Testing the largest local energy for a quadratic-plus-sextic potential in three dimensions

(a) A particle in three dimensions has H = −∇² + V with V = r⁶/4 + r² (ħ²/2m = 1). E₀ is its lowest energy with angular momentum ℓ = 1. Writing ψ = rYf(r), with Y a spherical harmonic, makes f a radial function in 5 dimensions, with ∇²f = f″ + 4f′/r and weight r⁴. Let φ > 0 stand for f and have −φ′/φ = W, where W = r/2 − 3r³/2. Prove or refute the claim E₀ ≤ sup Hφ/φ.
(b) E₀ is its lowest energy with angular momentum ℓ = 3. Writing ψ = r³Yf(r), with Y a spherical harmonic, makes f a radial function in 9 dimensions, with ∇²f = f″ + 8f′/r and weight r⁸. Let φ > 0 stand for f and have −φ′/φ = W, where W = r − 2r³. The rest is as in (a).

Bounds are rounded outwards (lower ones down, upper ones up). Gaps and percentages come from the rounded numbers as printed.

(a) The local energy is U = Hφ/φ = V + div W − W², where div W = W′ + 4W/r. Here
  div W = 5/2 − 21r²/2 and W² = 9r⁶/4 − 3r⁴/2 + r²/4
  U = −2r⁶ + 3r⁴/2 − 39r²/4 + 5/2
  5/2 − U = 2r⁶ − 3r⁴/2 + 39r²/4 = 2r²(r² − 3/8)² + 303r²/32 ≥ 0
so sup U ≤ 5/2 = 2.5. That would bound E₀ if φ were a trial state, but it is not normalizable.

The other half of Barta's inequality, E₀ ≥ inf U, holds for any other W too, and needs no decay. With W = ar, U = r⁶/4 + (1 − a²)r² + 5a, and inf U is largest near a = 1.65. For W = 3r/2,
  div W = 15/2 and W² = 9r²/4
  U = r⁶/4 − 5r²/4 + 15/2
  U − 19/3 = r⁶/4 − 5r²/4 + 7/6 = (r² − 4/3)²(r²/4 + 61/96) + r⁴/32 + 1/27 ≥ 0
so E₀ ≥ 19/3 > 6.33. That exceeds 5/2, so the claim is false.

Upper bound. The state f = e^(−ar²/2) has ⟨rⁿ⁺²⟩/⟨rⁿ⟩ = (n + 5)/(2a), and kinetic energy 5a/2. So ⟨H⟩ = 5a/2 + 315/(32a³) + 5/(2a), which has a minimum near a = 1.99, and a = 2 gives E₀ ≤ 5 + 315/256 + 5/4 = 1915/256 < 7.49.

So 6.33 ≤ E₀ ≤ 7.49, a gap of 16% of the height above the bottom of the well. Numerically (uncertified) E₀ ≈ 7.355. On the same scale the lower bound misses it by 14%, and the upper by 1.8%.

(b) The local energy is U = Hφ/φ = V + div W − W², where div W = W′ + 8W/r. Here
  div W = 9 − 22r² and W² = 4r⁶ − 4r⁴ + r²
  U = −15r⁶/4 + 4r⁴ − 22r² + 9
  9 − U = 15r⁶/4 − 4r⁴ + 22r² = (15/4)r²(r² − 2)² + 11r⁴ + 7r² ≥ 0
so sup U ≤ 9. That would bound E₀ if φ were a trial state, but it is not normalizable.

With W = ar, U = r⁶/4 + (1 − a²)r² + 9a, and inf U is largest near a = 2.11. For W = 2r,
  div W = 18 and W² = 4r²
  U = r⁶/4 − 3r² + 18
  U − 14 = r⁶/4 − 3r² + 4 = (r² − 2)²(r²/4 + 1) ≥ 0
so E₀ ≥ 14. That exceeds 9, so the claim is false.

Upper bound. The state f = e^(−ar²/2) has ⟨rⁿ⁺²⟩/⟨rⁿ⟩ = (n + 9)/(2a), and kinetic energy 9a/2. So ⟨H⟩ = 9a/2 + 1287/(32a³) + 9/(2a), which has a minimum near a = 2.39, and a = 5/2 gives E₀ ≤ 45/4 + 1287/500 + 9/5 = 1953/125 < 15.63.

So 14.00 ≤ E₀ ≤ 15.63, a gap of 11% of the height above the bottom of the well. Numerically (uncertified) E₀ ≈ 15.369. On the same scale the lower bound misses it by 8.9%, and the upper by 1.7%.